The order of the low levels of BeLiH⁶⁺ (isosceles triangle with apex angle 90°, R = 1 bohr)

Two electrons move in the continuum around fixed nuclei: Be and H are each a distance R from Li, at an angle of 90°, where R = 1. In atomic units Ĥ = h₁ + h₂ + 1/r₁₂, with h = −∇²/2 − 4/r_Be − 3/r_Li − 1/r_H. Energies omit the nuclear repulsion, 3/1 + 12/1 + 4/1.4142 ≈ 17.828. The point group is Cs, with Be at (0.52, 0, 0), Li at (−0.45, −0.24, 0) and H at (−0.70, 0.73, 0). Levels are numbered 1¹A′, 2¹A′, … in each sector. How much of their order can be proved?

Bounds are rounded outwards (lower ones down, upper ones up). Gaps come from the printed numbers.

The states of h below −2.58 are counted by the eigenvalues above 1 of its Birman–Schwinger kernel. Expanding that in 1518 Sturmians, with a bound on the rest, shows that eigenvalue number 14 is at most 0.95, so there are only 13: 9×a′ + 4×a″. Gaussian orbitals |i⟩ approximate those, and 5×a′ + 2×a″ more allow for correlation. Bounds on their residuals prove h ≥ Σ eᵢ|i⟩⟨i| − 2.58(1 − P), where P projects on all 20. These are the main ones used below, with their radius about the centre of charge, their mean inverse distance from each kind of centre (which shows where they sit) and their e:

orbital | √⟨r²⟩ | ⟨1/r_Be⟩ | ⟨1/r_Li⟩ | ⟨1/r_H⟩ | e
1a′ | 0.624 | 3.71 | 1.23 | 0.76 | −11.913
2a′ | 0.719 | 1.47 | 2.96 | 1.00 | −9.027
3a′ | 1.03 | 1.05 | 1.11 | 1.30 | −5.619
1a″ | 1.05 | 1.14 | 1.04 | 0.76 | −5.280
4a′ | 1.4 | 1.03 | 0.83 | 0.68 | −4.440
5a′ | 1.2 | 1.15 | 1.19 | 0.79 | −4.086

Without repulsion a configuration has its bare energy, the sum of its e. A state with an electron outside P is only known to lie above −11.913 − 2.58 = −14.493, a ceiling on every bound from these orbitals. Bazley's projection restores part of the repulsion: by Cauchy–Schwarz, 1/r₁₂ is at least the operator that is (Q r₁₂ Q)⁻¹ on a set Q of configurations and 0 elsewhere, so that replacement lowers every level. Here Q holds all 400 products, and the true Ĥ in the same space gives upper bounds (17 s). Each gap is relative to the level's distance below the one-electron ion at −11.909.

level | leading configuration (uncertified) | its bare energy | lower | upper | gap
1¹A′ | (1a′)² 94% | −11.913 − 11.913 = −23.826 | −21.914 | −21.745 | 1.7%
1³A′ | 1a′ 2a′ over 99% | −11.913 − 9.027 = −20.940 | −19.950 | −19.925 | 0.31%
2¹A′ | 1a′ 2a′ 93% | −11.913 − 9.027 = −20.940 | −19.492 | −19.334 | 2.1%
2³A′ | 1a′ 3a′ 98% | −11.913 − 5.619 = −17.532 | −16.622 | −16.595 | 0.58%
3¹A′ | 1a′ 3a′ 91% | −11.913 − 5.619 = −17.532 | −16.549 | −16.494 | 1.2%
4¹A′ | (2a′)² 90% | −9.027 − 9.027 = −18.054 | −16.465 | −16.297 | 3.8%
1³A″ | 1a′ 1a″ 98% | −11.913 − 5.280 = −17.193 | −16.233 | −16.202 | 0.72%
1¹A″ | 1a′ 1a″ 96% | −11.913 − 5.280 = −17.193 | −16.127 | −16.062 | 1.6%
3³A′ | 1a′ 4a′ 97% | −11.913 − 4.440 = −16.353 | −15.555 | −15.521 | 0.94%
5¹A′ | 1a′ 4a′ 92% | −11.913 − 4.440 = −16.353 | −15.478 | −15.406 | 2.1%
4³A′ | 1a′ 5a′ 72% | −11.913 − 4.086 = −15.999 | −15.167 | −15.106 | 1.9%

The same calculation puts every other level at −15.076 or above, so exactly 6·1 + 5·3 = 21 states lie lower, counting each level's spin and spatial degeneracy. The proved order is 1¹A′ < 1³A′ < 2¹A′ < 2³A′ < 3¹A′ < 4¹A′ < 1³A″ < 1¹A″ < 3³A′ < 5¹A′ < 4³A′. Repulsion puts 3¹A′ below 4¹A′, although 1a′ 3a′ starts 0.522 above (2a′)².

Separate Temple–Lehmann bounds with correlated Gaussians narrow 1¹A′ to [−21.755820, −21.755676], 1³A′ to [−19.927220, −19.927101], 2¹A′ to [−19.34757, −19.34693] and 1³A″ to [−16.20697, −16.20593].

Where one configuration makes up at least half of both a triplet and a singlet of the same symmetry, the best of these enclosures test Hund's rule. The means are those of the pure configuration in each spin:

configuration | levels | ⟨r₁₂⟩ | ⟨1/r₁₂⟩ | singlet − triplet | lower level
1a′ 2a′ | 1³A′, 2¹A′ | 1.09, 0.887 | 1.02, 1.59 | [0.579531, 0.580290] | triplet
1a′ 3a′ | 2³A′, 3¹A′ | 1.21, 1.13 | 0.968, 1.13 | [0.046, 0.128] | triplet
1a′ 1a″ | 1³A″, 1¹A″ | 1.15, 1.06 | 1.02, 1.22 | [0.07893, 0.14497] | triplet
1a′ 4a′ | 3³A′, 5¹A′ | 1.39, 1.35 | 0.857, 1.02 | [0.043, 0.149] | triplet